Overlapping pair projectors on a square

Each site has d states, and Pᵢⱼ projects two sites on the pair state (i,j) = Σₖ|kk⟩/√d. Enclose the lowest eigenvalue E₀ of
  (a) H = −P₁₂ − 3P₁₄ − 2P₂₃ − 2P₃₄, with d = 5
  (b) H = −3P₁₂ − 2P₁₄ − 2P₂₃ − 2P₃₄, with d = 3

Bounds, including intermediate ones, are rounded outwards (lower ones down, upper ones up). Percentages come from the rounded numbers as printed.

(a) Giving each term its own lowest eigenvalue, E₀ ≥ −8. Two projectors that share a site obey PP′P = P/d², so their ranges overlap by 1/d. Divide each bond's coupling into weights w for its two ends. Around one site, Σ wP is then at most the top eigenvalue of the Gram matrix with diagonal w and other entries √(ww′)/d. That matrix is diagonal plus rank one, so a number λ, no less than any w, is at least that eigenvalue if Σ w/(dλ − (d − 1)w) ≤ 1. Split −H into the left sides of
  (1/2)P₁₂ + P₁₄ ≤ 1.04, as 0.5/3.2 + 1/1.2 ≤ 0.9896
  (1/2)P₁₂ + (1/2)P₂₃ ≤ 0.6, as 0.5/1 + 0.5/1 = 1
  (3/2)P₂₃ + P₃₄ ≤ 1.6, as 1.5/2 + 1/4 = 1
  2P₁₄ + P₃₄ ≤ 2.08, as 2/2.4 + 1/6.4 ≤ 0.9896
So E₀ ≥ −5.32.

For an upper bound, take 4a + b with a = (1,4)(2,3), b = (1,2)(3,4). Two such products, drawn together, form loops, and overlap by d^(loops − pairs). Pᵢⱼ multiplies that by 1 if i and j are an odd number of steps apart on a loop, by 1/d if an even number, and by 1/d² if on different loops. So
  ⟨a|H|a⟩ = −(5 + 3/25) = −128/25
  ⟨a|b⟩ = 1/5, ⟨a|H|b⟩ = −(1/5)(8) = −8/5
  ⟨b|H|b⟩ = −(3 + 5/25) = −16/5
and ⟨H⟩ = [16·(−128/25) + 8·(−8/5) − 16/5]/[16 + 8·(1/5) + 1] = −816/155 ≤ −5.2645.

Hence −5.32 ≤ E₀ ≤ −5.2645, a gap of 1.1% of the trial energy's depth below the spectrum's mean (at −8/25). Numerically (uncertified) E₀ ≈ −5.2649, so the lower bound has over 99% of the slack.

(b) Term by term, E₀ ≥ −9. Split −H into the left sides of
  (3/2)P₁₂ + P₁₄ ≤ 1.73, as 1.5/2.19 + 1/3.19 ≤ 0.9985
  (3/2)P₁₂ + P₂₃ ≤ 1.73, as 1.5/2.19 + 1/3.19 ≤ 0.9985
  P₂₃ + P₃₄ ≤ 4/3, as 1/2 + 1/2 = 1
  P₁₄ + P₃₄ ≤ 4/3, as 1/2 + 1/2 = 1
So E₀ ≥ −919/150 ≥ −6.1267.

For an upper bound, take 2a + b with a = (1,2)(3,4), b = (1,4)(2,3). So
  ⟨a|H|a⟩ = −(5 + 4/9) = −49/9
  ⟨a|b⟩ = 1/3, ⟨a|H|b⟩ = −(1/3)(9) = −3
  ⟨b|H|b⟩ = −(4 + 5/9) = −41/9
and ⟨H⟩ = [4·(−49/9) + 4·(−3) − 41/9]/[4 + 4·(1/3) + 1] = −115/19 ≤ −6.0526.

Hence −6.1267 ≤ E₀ ≤ −6.0526, a gap of 1.5% of the trial energy's depth below the spectrum's mean (at −1). Numerically E₀ ≈ −6.0723, so the lower bound has 73% of the slack.